Weighted cluster bounds for the two-orbital Kanamori model on the comb at n = 2

Spin-½ electrons move on an infinite one-dimensional lattice with sites A and B in each cell. Each site i also has a second orbital, labelled i′. Each cell's bonds, with the far end's cell offset in brackets, are of two types:
  α (backbone): A–A(1)
  β (teeth): A–B
Coordination numbers are 3 for A, and 1 for B.

  H = Σ_bonds [−t T_ij − t′ T_i′j′] + Σ_sites [(U/2) q_i² + (U₂/2) q_i′² + U′ q_i q_i′ − J_H(2 S_i·S_i′ + (1/2) q_i q_i′ − P_ii′)],

with T_ij = Σ_σ (c†_iσ c_jσ + h.c.), q_i = n_i − 1, S_i the spin at i and P_ij = c†_i↑ c†_i↓ c_j↓ c_j↑ + h.c. Here t = 1, t′ = 0.5, U = 4, U₂ = 4, U′ = 2 and J_H = 1. There are n = 2 electrons per site, or 4 per cell, and e is the ground-state energy per site. How well do clusters of 2 to 4 sites bound e from below?

Bounds are rounded outwards (lower ones down, upper ones up), and levels are rounded down unless marked “about”. Unless stated otherwise, gaps and percentages come from the printed numbers.

Single bonds. Sharing each site's terms equally among its bonds writes H as a sum of two-site operators h.
  α, 1 per cell (1 = A, 2 = A): h = −T_12 − 0.5 T_1′2′ + (2/3)(q_1² + q_1′² + q_2² + q_2′²) + 0.5(q_1 q_1′ + q_2 q_2′) − (2/3)(S_1·S_1′ + S_2·S_2′) + (1/3)(P_11′ + P_22′). With N = 0 to 8 electrons the lowest levels are 11/3, 1.5, −0.1264, −1.3242, −2.0632, −1.3242, −0.1264, 1.5 and 11/3.
  β, 1 per cell (1 = A, 2 = B): h = −T_12 − 0.5 T_1′2′ + (2/3)(q_1² + q_1′²) + 0.5 q_1 q_1′ − (2/3) S_1·S_1′ + (1/3) P_11′ + 2(q_2² + q_2′²) + 1.5 q_2 q_2′ − 2 S_2·S_2′ + P_22′. The levels are 22/3, 5 − (1/6)√85 ≥ 3.4634, 0.6521, −0.8134, −1.7340, −0.8134, 0.6521, 5 − (1/6)√85 ≥ 3.4634 and 22/3.
The minima add, so e ≥ [−2.0632 − 1.734]/2 = −1.8986.

Upper bounds come from trial states. Uncorrelated sites, filled at random so as to minimize just the on-site terms, have energy −0.5. A Hartree–Fock state in a doubled cell (local spins up to 0.49 per orbital, hardly any net spin) gives e ≤ −0.9721. Matrix-product states of bond dimension 16, 40 and 100 give e ≤ −1.0238, −1.0373 and −1.0408. A gap is the distance from a lower bound to −1.0408, relative to the energy −0.5 + 1.0408 = 0.5408 gained over the uncorrelated sites.

Anderson's clusters. Averaging a ground state over the lattice's symmetries keeps its energy and gives equivalent terms equal means. So if a cluster operator h has the same total coefficient, for each type of term, as one cell of H, then 2e = ⟨h⟩, which is at least the lowest level λ of h over all sectors of particle number and Sᶻ. Particle–hole symmetry makes a chemical potential unnecessary. A cluster's means refer to the lowest state of h, or to a mixture if there are several. The table gives the lower bound on e when each total is shared equally, and when the shares are optimized. Sites are named by position, so B1 is site B of cell 1.
row | sites | shape | bonds | largest sector | equal weights | optimized | gap | seconds
(a) | A0 B0 A1 | path | 1α 1β | 400 | −1.4018 | −1.3548 | 58% | 0.3
(b) | A0 B0 A1 B1 | path | 1α 2β | 4900 | −1.3365 | −1.3365 | 55% | 3
(c) | A0 A1 B1 A2 | star | 2α 1β | 4900 | −1.2614 | −1.0932 | 9.7% | 19

Number the sites as listed, from 1. Row (a) has bonds α 13, β 12. In its certificate, h is the sum over rows of the coefficient times the average of the operators.
operators | equal share | mean at equal shares (uncertified) | optimized coefficient, rounded
q_i² on A, total 2:
  q_1² | 1/2 | 0.28 | 2.43
  q_3² | 1/2 | 0.21 | −0.43
q_i′² on A, total 2:
  q_1′² | 1/2 | 0.15 | 2.09
  q_3′² | 1/2 | 0.11 | −0.09
q_i q_i′ on A, total 1.5:
  q_1 q_1′ | 1/2 | −0.02 | 1.48
  q_3 q_3′ | 1/2 | −0.02 | 0.02
S_i·S_i′ on A, total −2:
  S_1·S_1′ | 1/2 | 0.13 | −2.44
  S_3·S_3′ | 1/2 | 0.15 | 0.44
P_ii′ on A, total 1:
  P_11′ | 1/2 | −0.01 | 1
  P_33′ | 1/2 | −0.01 | 0
The terms that leave no choice add −T_13 − 0.5 T_1′3′ − T_12 − 0.5 T_1′2′ + 2 q_2² + 2 q_2′² + 1.5 q_2 q_2′ − 2 S_2·S_2′ + P_22′.
With 0, 1, 2, … electrons the lowest levels are about 11.00, 6.16, 2.47, −0.37, −2.667, −2.714, −2.713, −2.714, −2.667, −0.37, 2.47, 6.16, 11.00. The proved minimum gives e ≥ −2.7139/2 ≥ −1.3570. A separate certificate, not shown, has less rounded coefficients, and its own minimum over all particle numbers gives −1.3548. Equal weights let ⟨q_1²⟩ exceed ⟨q_3²⟩ by 0.07, and the optimum brings both to about 0.27.

Reweighting (a) gains 0.0470, or 13% of its gap at equal weights. By the unrounded bounds of separate runs, reweighting only q_i² with q_i′² gives 65% of that gain, only S_i·S_i′ gives 32%, only q_i q_i′ gives 1% and only P_ii′ gives under 1%. Reweighting all but q_i² with q_i′² gives 33%, all but S_i·S_i′ gives 87%, all but q_i q_i′ gives 89% and all but P_ii′ gives 96%.

The gap 0.3140 of (a) splits among the terms of H by the difference of their uncertified means:
term | coefficient per site | mean in the bound | in the best trial state | part of the gap
T_ij on α bonds | −0.5 | 1.5346 | 0.6113 | 0.4617
T_i′j′ on α bonds | −0.25 | 1.1773 | 0.3917 | 0.1964
T_ij on β bonds | −0.5 | 0.6473 | 0.9272 | −0.1400
T_i′j′ on β bonds | −0.25 | 0.4268 | 0.5798 | −0.0383
q_i² on A | 1 | 0.2693 | 0.1809 | −0.0884
q_i′² on A | 1 | 0.1438 | 0.0714 | −0.0724
q_i q_i′ on A | 0.75 | −0.0232 | −0.0071 | 0.0121
S_i·S_i′ on A | −1 | 0.1259 | 0.1787 | −0.0528
P_ii′ on A | 0.5 | −0.0139 | −0.0042 | 0.0049
q_i² on B | 1 | 0.0728 | 0.0914 | 0.0186
q_i′² on B | 1 | 0.0270 | 0.0324 | 0.0054
q_i q_i′ on B | 0.75 | −0.0019 | −0.0031 | −0.0009
S_i·S_i′ on B | −1 | 0.2232 | 0.2152 | 0.0080
P_ii′ on B | 0.5 | −0.0013 | −0.0021 | −0.0004
These approximate parts add up to 0.3139.

Result: −1.0932 ≤ e ≤ −1.0408, a gap of 9.7%. The lower bound comes from row (c), by a separate certificate that is not shown. The best mean-field energy found, −0.9721, is too high by 0.0687 to 0.1211.